A donor in a parabolic wire and a parallel magnetic field

The confinement has ω_x = 0.25 and ω_y = 1, and B = 1 lies along z. In effective atomic units and without spin, H = ½(p + A)² + 0.03125x² + ½y² − 1/r, with A = (−0.8y, 0.2x, 0). Enclose E, the lowest level with even parity under (x, y) → (−x, −y) and odd parity under z → −z, in the 3D continuum.

Bounds, including intermediate ones, are rounded outwards (lower ones down, upper ones up), and each ε up to which W ≥ 0 is proved is rounded down. Gaps and percentages come from the printed numbers.

Expanded, H = H₀ − 1/r with H₀ = ½p² + 0.05125x² + 0.82y² + 0.2x p_y − 0.8y p_x. Its normal modes have Ω⁴ − 2.0625Ω² + 0.0625 = 0, or Ω = 0.17539 and 1.4254, and motion along z is free. So its spectrum in the sector starts at E₀ ≈ 0.8004.

By the diamagnetic inequality in the half-space z > 0, 0.22(p + A)² − 1/r ≥ −0.125/0.44. The rest of H is at least 0.5451, so E ≥ 0.2610. Giving 0.235p² to the attraction puts its level n = 2 at −0.125/0.47. Then H₀ − 0.235p² has Ω⁴ − 1.2435Ω² + 0.0032833 = 0, or Ω = 0.051439 and 1.1139, so it's at least 0.5826. Together, E ≥ 0.3166. From above, the trial function r e^(−λr) with nℓ, m = 2p, 0 has ⟨H⟩ = 0.5λ² − 0.5λ + 1.306875/λ², and λ = 1.4 gives E ≤ 0.9468.

To prove E ≥ ε, show that H − ε has no negative eigenvalue. For a share t of the kinetic energy, write H − ε = [t(p² + λ²)/2 − 1/r] + W. The bracket is diagonal in the Sturmians, which are Coulomb functions with the common exponent λ and ⟨1/r⟩ = 1. Its entries are tλn − 1, with n = radial nodes + ℓ + 1, so only the first few are negative. If W ≥ 0, then W ≥ WP(PWP)⁻¹PW for any projector P (Aronszajn), and with P on a few Sturmians that leaves a finite matrix. For one function φ, with w = ⟨s, Wφ⟩ on each Sturmian s, the determinant changes sign, so that one negative eigenvalue is lifted, if ⟨φ, Wφ⟩ + Σw²/(tλn − 1) < 0. Sturmians left out of a table have w = 0.

Take t = 0.21, λ = 1.8 and ε = 0.37. Then H₀ − 0.105p² has Ω⁴ − 1.69658Ω² + 0.0268632 = 0, or Ω = 0.126429 and 1.29638, so it's at least 0.71140. That is at least ε + tλ²/2 = 0.7102, so W ≥ 0. For the single Sturmian φ with nℓ, m = 2p, 0,
  Wφ = [2.844/r − 1.99 + 0.05125x² + 0.82y² + 0.2x p_y − 0.8y p_x]φ.
The table has each operator's element between s and φ at λ = 1. By scaling, w is their sum with the weights −1.99/1.8 ≈ −1.10556, 0.05125/1.8³ ≈ 0.00878772, 0.82/1.8³ ≈ 0.140604, 0.2/1.8 ≈ 0.111111 and −0.8/1.8 ≈ −0.444444, plus 2.844 for s = φ.
s (nℓ, m) | overlap | x² | y² | x p_y | y p_x | w | tλn − 1 | w²/(tλn − 1)
2p, 0 | 2 | 3 | 3 | 0 | 0 | 1.081 | −0.244 | −4.789
3p, 0 | −1 | −9/2 | −9/2 | 0 | 0 | 0.4333 | 0.134 | 1.401
4p, 0 | 0 | 9√10/10 | 9√10/10 | 0 | 0 | 0.4252 | 0.512 | 0.3531
4f, 2 | 0 | 2√3 | −2√3 | √3/2 | √3/2 | −0.7453 | 0.512 | 1.085
4f, 0 | 0 | −6√10/5 | −6√10/5 | 0 | 0 | −0.5669 | 0.512 | 0.6277
4f, −2 | 0 | 2√3 | −2√3 | −√3/2 | −√3/2 | −0.1680 | 0.512 | 0.05513
5p, 0 | 0 | −3√5/10 | −3√5/10 | 0 | 0 | −0.1002 | 0.89 | 0.01128
5f, 2 | 0 | −√6/2 | √6/2 | 0 | 0 | 0.1614 | 0.89 | 0.02927
5f, 0 | 0 | 3√5/5 | 3√5/5 | 0 | 0 | 0.2004 | 0.89 | 0.04512
5f, −2 | 0 | −√6/2 | √6/2 | 0 | 0 | 0.1614 | 0.89 | 0.02927
The last column and ⟨φ, Wφ⟩ = 1.081 add up to −0.071 < 0. That lifts the bracket's only negative entry, so E ≥ 0.37.

Now P takes all Sturmians with n ≤ N. The upper bound is Rayleigh–Ritz's in the same shells, with its own λ, and both are checked in interval arithmetic.
N | functions | λ | t | lower | upper | gap/binding | seconds, given λ
2 | 1 | 1.7 | 0.23 | 0.36 | 0.95 | 2.2 | 0.01
3 | 2 | 1.3 | 0.31 | 0.40 | 0.88 | 1.8 | 0.01
4 | 6 | 1.9 | 0.163 | 0.433 | 0.65 | 0.80 | 0.02
6 | 19 | 1.9 | 0.15 | 0.467 | 0.570 | 0.38 | 0.02
8 | 44 | 2.5 | 0.085 | 0.497 | 0.547 | 0.19 | 0.02
11 | 110 | 2 | 0.117 | 0.515 | 0.5365 | 0.080 | 0.08
15 | 280 | 2.5 | 0.077 | 0.5268 | 0.5316 | 0.018 | 0.2
18 | 489 | 3 | 0.055 | 0.5293 | 0.5307 | 0.0052 | 0.7
λ and t are only roughly tuned in each row, so a row can do worse than an earlier bound. With E₀ ≈ 0.80039, the binding energy obeys 0.2696 ≤ E₀ − E ≤ 0.2711, and relative gaps use its lower end. The earlier lower bounds fall short of the best upper one by 100% (diamagnetic inequality), 79% (shared kinetic energy) and 60% (one-function projection).

Keeping only the lowest angular momenta, at N = 15 and the same λ, with t searched afresh:
max ℓ | its weight in ψ at N = 18 (uncertified) | lower | upper
1 | 0.7468 | 0.34 | 0.86
3 | 0.1862 | 0.437 | 0.630
5 | 0.0481 | 0.477 | 0.567
7 | 0.0134 | 0.503 | 0.545
9 | 0.0039 | 0.516 | 0.5364

At N = 15 and λ = 2.5, a small t leaves more Sturmians with tλn < 1, and a large t makes W ≥ 0 fail sooner:
t | 1/(tλ) | W ≥ 0 is proved up to ε = | lower
0.008 | 50.0 | 0.7721 | none found
0.02 | 20.0 | 0.7298 | none found
0.04 | 10.0 | 0.6592 | 0.493
0.077 | 5.19 | 0.5283 | 0.5268
0.15 | 2.67 | 0.2691 | 0.269

The best Ritz function's moments (uncertified), with the first trial's in brackets, are ⟨1/r⟩ ≈ 0.440 (0.700), ⟨x²⟩ ≈ 1.16 (0.765), ⟨y²⟩ ≈ 0.388 (0.765), ⟨z²⟩ ≈ 7.96 (2.30) and ⟨L_z⟩ ≈ 0.0380 (0).

Other levels, bounded the same way:
sector | level | lower | upper | level − E ≥ | ≤
even m, even in z | 1 | −0.11978 | −0.11977 | −0.65048 | −0.64907
odd m, even in z | 1 | 0.51403 | 0.51424 | −0.01667 | −0.01506

Varying B:
B | E₀ | binding at least | at most
0.35 | 0.6490 | 0.2573 | 0.2601
0.7 | 0.7163 | 0.2627 | 0.2663
1 | 0.8004 | 0.2696 | 0.2711
1.4 | 0.9384 | 0.2775 | 0.2848